Ising model on the three-layer fcc(100) film, with J₁, J₁′, J₁″, J₃ and h

The infinite three-layer fcc(100) film consists of the integer points (x, y, z) with x + y + z even and z = 0, 2 (type A) or 1 (type B), with metric R² = x² + y² + z². Each site has a spin σ = ±1, and H = Σ J σᵢσⱼ − Σ h σᵢ, counting each pair once, with couplings labelled by symmetry class.

class | R² | example | pairs per site
1 | 2 | (0,0,0) to (1,0,1), A–B | 8/3
1′ | 2 | (0,0,0) to (1,1,0), A–A | 4/3
1″ | 2 | (1,0,1) to (0,1,1), B–B | 2/3
3 | 6 | (0,0,0) to (2,1,1), A–B | 16/3

Bound the ground-state energy per site, E₀, for (J₁, J₁′, J₁″, J₃, h) = (4, 3, 4, −1, 13), (6, 6, 2, −1, 13), (3, −1, 2, −1, 1) and (6, −6, 5, −2, 5).

With spatial averages M = ⟨σ⟩ and C = ⟨σᵢσⱼ⟩, the energy per site is E = (8/3)J₁C₁ + (4/3)J₁′C₁′ + (2/3)J₁″C₁″ + (16/3)J₃C₃ − (2/3)hM_A − (1/3)hM_B. An inequality that holds in every state of a small cluster can be averaged over all the cluster's symmetry images. That makes it a linear constraint on these moments in any configuration, periodic or not. Below, a, b, c, … are the values on a cluster's sites, in order, and brackets give the classes of their pairs. Each step adds a constraint that the last optimum violates, and minimizes E again. The steps were picked from a wider search, with the final certificate known.

For (4, 3, 4, −1, 13), E = −(26/3)M_A − (13/3)M_B + (32/3)C₁ + 4C₁′ + (8/3)C₁″ − (16/3)C₃. Term by term, E ≥ −107/3 at the moments (M_A, M_B, C₁, C₁′, C₁″, C₃) = (1, 1, −1, −1, −1, 1).
On the pair a (0,0,0), b (1,0,1) [types AB; in class 1], L₁ = ⟨(1−a)(1−b)⟩ = 1 − M_A − M_B + C₁ ≥ 0. It was −2 at the last optimum; now linear programming gives E ≥ −27 at (1, −1, −1, −1, −1, 1).
On (0,0,0), (1,1,0) [types AA; in class 1′], L₂ = ⟨(1−a)(1−b)⟩ = 1 − 2M_A + C₁′ ≥ 0. It was −2; now E ≥ −68/3 at (0, 0, −1, −1, −1, 1).
On the triangle a (0,0,0), b (2,1,1), c (1,2,1) [types ABB; bc in class 1″; ab, ac in 3], ⟨(b+c−a)²⟩ = 3 + 2C₁″ − 4C₃ ≥ 1, as the sum is odd, so L₃ = 1 + C₁″ − 2C₃ ≥ 0. It was −2; now E ≥ −52/3 at (0, 0, −1, −1, −1, 0).
On (0,0,0), (1,0,1), (0,1,1) [types ABB; ab, ac in 1; bc in 1″], (a+b+c)² ≥ 1 gives L₄ = 1 + 2C₁ + C₁″ ≥ 0. It was −2, but (0, 0, −1, −1, 1, 1) still reaches −52/3.
On (2,0,0), (1,1,0), (0,−1,1) [types AAB; ab in 1′; ac, bc in 3], (a+b−c)² ≥ 1 gives L₅ = 1 + C₁′ − 2C₃ ≥ 0. It was −2; now E ≥ −41/3 at (1, −1, −1, 1, 1, 1).
On (0,0,0), (2,1,1) [types AB; in class 3], L₆ = ⟨(1−a)(1+b)⟩ = 1 − M_A + M_B − C₃ ≥ 0. It was −2; now E ≥ −113/9 at (1/3, −1/3, −1, −1/3, 1, 1/3).
On (0,0,0), (1,0,1), (2,1,1) [types ABB; ab in 1; bc in 1″; ac in 3], (a+b−c)² ≥ 1 gives L₇ = 1 + C₁ − C₁″ − C₃ ≥ 0. It was −4/3; now E ≥ −37/3 at (1/2, 0, −1/2, 0, 0, 1/2).
On the regular tetrahedron a (0,0,0), b (1,1,0), c (1,0,1), d (0,1,1) [types AABB; ac, ad, bc, bd in 1; ab in 1′; cd in 1″], ⟨(a+b+c+d−1)²⟩ = 5 − 4M_A − 4M_B + 8C₁ + 2C₁′ + 2C₁″ ≥ 1, so L₈ = 2 − 2M_A − 2M_B + 4C₁ + C₁′ + C₁″ ≥ 0. It was −1; now E ≥ −151/15 at (3/5, 1/5, −1/5, 1/5, 1/5, 3/5).
On the tetrahedron a (2,0,0), b (1,1,0), c (0,−1,1), d (1,0,1) [types AABB; ad, bd in 1; ab in 1′; cd in 1″; ac, bc in 3], ⟨(a+b−c+d−1)²⟩ = 5 − 4M_A + 4C₁ + 2C₁′ − 2C₁″ − 4C₃ ≥ 1, so L₉ = 2 − 2M_A + 2C₁ + C₁′ − C₁″ − 2C₃ ≥ 0. It was −4/5; now E ≥ −65/7 at (5/7, 1/7, −1/7, 3/7, −1/7, 3/7).
The certificate is E + 65/7 = (3/7)L₁ + (20/21)L₂ + (11/7)L₃ + (5/21)L₆ + (29/14)L₈ + (41/42)L₉, in which no term is negative. From above, a search of periodic cells suggests σ = −1 only where 2x + y ≡ 0 mod 4 (12-site cell). Per cell 16 of 32, 8 of 16, 4 of 8 and 16 of 64 pairs are antiparallel, and the moments are (1/2, 1/2, 0, 0, 0, 1/2), so −65/7 ≤ E₀ ≤ −55/6. The gap, (5/21)·(1/2) = 5/42, comes from L₆ = 1/2. The search did not close it.
Relative to the ordering energy (a uniformly random configuration’s energy minus this one’s), 55/6, the gap went 289%, 195%, 147%, 89%, 89%, 49%, 37%, 35%, 9.8%, 1.3%, and dropping one constraint widens it to 4.0% (L₁), 15% (L₂), 16% (L₃), 3.0% (L₆), 30% (L₈) or 9.8% (L₉). The simpler choice of σ = −1 only where 3x + y ≡ 0, 1, 5 mod 6 (9-site cell) has moments (1/3, −1/3, −1/3, −1/3, −1/3, 1/3), so the certificate's nonzero term is L₁ = 2/3, and it lies (3/7)·(2/3) = 2/7 above the lower bound.

For (6, 6, 2, −1, 13), E = −(26/3)M_A − (13/3)M_B + 16C₁ + 8C₁′ + (4/3)C₁″ − (16/3)C₃. With L₁ to L₉, E ≥ −125/9 at (−1/3, −1/3, −2/3, −1, 1/3, 0).
On (0,0,0), (1,1,0), (1,0,1) [types AAB; ac, bc in 1; ab in 1′], (a+b+c)² ≥ 1 gives L₁₀ = 1 + 2C₁ + C₁′ ≥ 0. It was −4/3; now E ≥ −35/3 at (1/3, −1/3, −1/3, −1/3, −1/3, 1/3).
The certificate is E + 35/3 = (5/6)L₂ + (3/2)L₅ + (1/3)L₆ + (7/3)L₈ + L₉ + (7/3)L₁₀. Take σ = −1 only where 3x + y ≡ 0, 1, 5 mod 6 (9-site cell). Per cell 16 of 24, 8 of 12, 4 of 6 and 16 of 48 pairs are antiparallel, which matches the optimum, so E₀ = −35/3.
Relative to the ordering energy, 35/3, the gap went 19%, 0, and dropping one constraint reopens it to 9.5% (L₂), 10% (L₅), 25% (L₈), 6.9% (L₉) or 19% (L₁₀). Dropping just L₆ costs nothing. For general couplings the multipliers are (4J₁′ + 8J₃ + h − 4J₁)/6 on L₂, (8J₁′ + 4J₁″ − 8J₁ − 32J₃ − h)/18 on L₅, (4J₁ − 4J₁′ + 4J₁″ − 8J₃ − h)/9 on L₆, (2J₁ − 2J₁′ + 2J₁″ − 4J₃ + h)/9 on L₈, (2J₁ − 2J₁′ − 4J₁″ − 4J₃ + h)/9 on L₉ and (2J₁ + 2J₁′ + 4J₃ − h)/3 on L₁₀. Varying h alone, the proof holds for 8 ≤ h ≤ 16.

For (3, −1, 2, −1, 1), E = −(2/3)M_A − (1/3)M_B + 8C₁ − (4/3)C₁′ + (4/3)C₁″ − (16/3)C₃. With L₁ to L₁₀, E ≥ −25/3 at (1/2, 0, −1/2, 1, 0, 1/2).
On (0,0,0), (1,1,0), (−1,0,1) [types AAB; ac in 1; ab in 1′; bc in 3], (a−b+c)² ≥ 1 gives L₁₁ = 1 + C₁ − C₁′ − C₃ ≥ 0. It was −1; now E ≥ −20/3 at (0, 0, −1/2, 0, 0, 1/2).
The certificate is E + 20/3 = (11/12)L₃ + (23/12)L₄ + (3/2)L₇ + (1/6)L₈ + (1/6)L₉ + (5/3)L₁₁. Take σ = −1 only where 2x + y ≡ 0, 1 mod 4 (12-site cell). Per cell 24 of 32, 8 of 16, 4 of 8 and 16 of 64 pairs are antiparallel, which matches the optimum, so E₀ = −20/3.
Relative to the ordering energy, 20/3, the gap went 25%, 0, and dropping one constraint reopens it to 4.2% (L₄), 2.5% (L₈), 1.3% (L₉) or 25% (L₁₁). Dropping just L₃ or L₇ costs nothing. As C₁″ = (1/4)L₃ + (1/4)L₄ − (1/2)L₇, any configuration within ε of E₀ has −(1/3)ε ≤ C₁″ ≤ (3/11)ε.

For (6, −6, 5, −2, 5), E = −(10/3)M_A − (5/3)M_B + 16C₁ − 8C₁′ + (10/3)C₁″ − (32/3)C₃. With L₁ to L₁₁, E ≥ −44/3 at (1, 0, 0, 1, −1, 0).
The certificate is E + 44/3 = (11/6)L₁ + (3/4)L₃ + (9/4)L₄ + (5/6)L₆ + (1/3)L₈ + (25/3)L₁₁. Take σ = −1 only where 2x + z ≡ 1 mod 4 (6-site cell). Per cell 8 of 16, 0 of 8, 4 of 4 and 16 of 32 pairs are antiparallel, which matches the optimum, so E₀ = −44/3.
Relative to the ordering energy, 44/3, dropping one constraint reopens the gap to 2.7% (L₃), 8.0% (L₄), 1.5% (L₈) or 57% (L₁₁). Dropping just L₁ or L₆ costs nothing. For general couplings the multipliers are (8J₁″ + 32J₃ + 7h − 16J₁ − 16J₁′)/6 on L₁, (4J₁″ + h − 8J₁ − 16J₃)/12 on L₃, (12J₁″ + 48J₃ + 3h − 8J₁ − 16J₁′)/12 on L₄, h/6 on L₆, (4J₁ + 4J₁′ − 2J₁″ − 8J₃ − h)/3 on L₈ and (4J₁ − 2J₁″ − 8J₃ − h)/3 on L₁₁. Varying h alone, the proof holds for 24/7 ≤ h ≤ 6.

The searches whose results were kept took under 0.01 s, with candidate clusters and inequalities already listed.